Spectral gap of a quantum graph with 14 vertices and 14 wires

The wires are BD, CK, DG, DL, FH, GM, HJ of length 1; AB, BC, EG, FI, HN of length 2; CE, EF of length 3. The Hamiltonian is −d²/dx², with ψ continuous and outgoing slopes that add up to zero at each vertex, so λ₁ = 0. Bound the gap λ₂. How far does it fall when a wire is cut at its midpoint?

Bounds are rounded outwards (lower ones down, upper ones up). Percentages and ratios come from the printed bounds.

Cutting AB, CK, DL, EF, FH, FI, GM, HJ or HN disconnects the graph, so rearrangement compares it only with an interval of the same length 23 (Nicaise): λ₂ ≥ π²/529 ≥ 0.0186.

From above, take ψ linear on each wire, with A = −8, B = −7, C = −6, D = −6, E = −1, F = 9, G = −5, H = 11, I = 10, J = 11, K = −6, L = −6, M = −5, N = 12.

wire | ℓ | ∫ψ′² | ∫ψ | ∫ψ²
AB | 2 | 1/2 | −15 | 338/3
BC | 2 | 1/2 | −13 | 254/3
BD | 1 | 1 | −13/2 | 127/3
CE | 3 | 25/3 | −21/2 | 43
CK | 1 | 0 | −6 | 36
DG | 1 | 1 | −11/2 | 91/3
DL | 1 | 0 | −6 | 36
EF | 3 | 100/3 | 12 | 73
EG | 2 | 8 | −6 | 62/3
FH | 1 | 4 | 10 | 301/3
FI | 2 | 1/2 | 19 | 542/3
GM | 1 | 0 | −5 | 25
HJ | 1 | 0 | 11 | 121
HN | 2 | 1/2 | 23 | 794/3
all | 23 | 173/3 | 3/2 | 3511/3

With its mean removed, λ₂ ≤ (173/3)/(3511/3 − (3/2)²/23) = 15916/322985 ≤ 0.04928.

On all such functions, ∫ψ′² − 0.048∫ψ² has the diagonal (0.468, 1.92, 1.737, 2.952, 1.039, 1.737, 2.436, 2.436, 0.468, 0.984, 0.984, 0.984, 0.984, 0.468) and the off-diagonals −1.008 for ℓ = 1, −0.516 for ℓ = 2 and −0.3573 for ℓ = 3. Of its pivots 0.468, 1.35, 1.54, 2.10, 0.952, 1.60, 1.60, 1.79, 0.238, 0.272, 0.132, −0.158, 3.71, 0.0061, one is negative, so these functions' gap exceeds 0.048. The rest of a general ψ vanishes at the vertices, adds its energy without a cross term, and costs at least π²/9. By Cauchy–Schwarz, 1/λ₂ ≤ 1/0.048 + 9/π², so λ₂ ≥ 0.04598. Dividing the wires into equal elements, the same two arguments give:

length | nodes | lower | upper | width/upper | time
1 | 23 | 0.04807 | 0.04832 | 0.52% | 2 ms
1/2 | 46 | 0.048108 | 0.048167 | 0.12% | 4 ms
1/4 | 92 | 0.048115 | 0.048131 | 0.033% | 8 ms
1/8 | 184 | 0.0481178 | 0.0481216 | 0.0079% | 30 ms

On a wire of length ℓ, a solution of energy k² is fixed by its end values, which allows an exact count. The number of levels below k² is Σ⌊kℓ/π⌋ plus the number of negative Gaussian pivots of the vertex matrix with diagonal Σ cot kℓ and off-diagonals −1/sin kℓ.

Here every kℓ is below π, so only the pivots count.

k | pivots, A to N | count
0.21935 | 2.13, 6.15, 7.01, 9.58, 4.32, 7.29, 7.26, 8.15, 1.08, 1.22, 0.572, −0.928, 14.4, 0.00015 | 1
0.21936 | 2.13, 6.15, 7.01, 9.58, 4.32, 7.29, 7.26, 8.15, 1.08, 1.22, 0.572, −0.928, 14.4, −1.2×10⁻⁵ | 2

The count alone gives 0.0481144 ≤ λ₂ ≤ 0.0481189, and its lower bound is 2.6 times the first one. The elements' best lower bound is sharper, so in all 0.0481178 ≤ λ₂ ≤ 0.0481189.

A cut only removes a constraint, so it cannot raise λ₂. The same count is repeated for each wire that lies on a loop.

cut | trial ψ at its vertices | new λ₂ ≥ | new λ₂ ≤ | change of midpoint
CE | −6, −1 | 0.032752 | 0.032753 | −32%
EG | −1, −5 | 0.028389 | 0.028390 | −41%
BC | −7, −6 | 0.043437 | 0.043438 | −9.7%
BD | −7, −6 | 0.041389 | 0.041390 | −14%
DG | −6, −5 | 0.034209 | 0.034210 | −29%

Among these, the largest fall is 41%, for EG.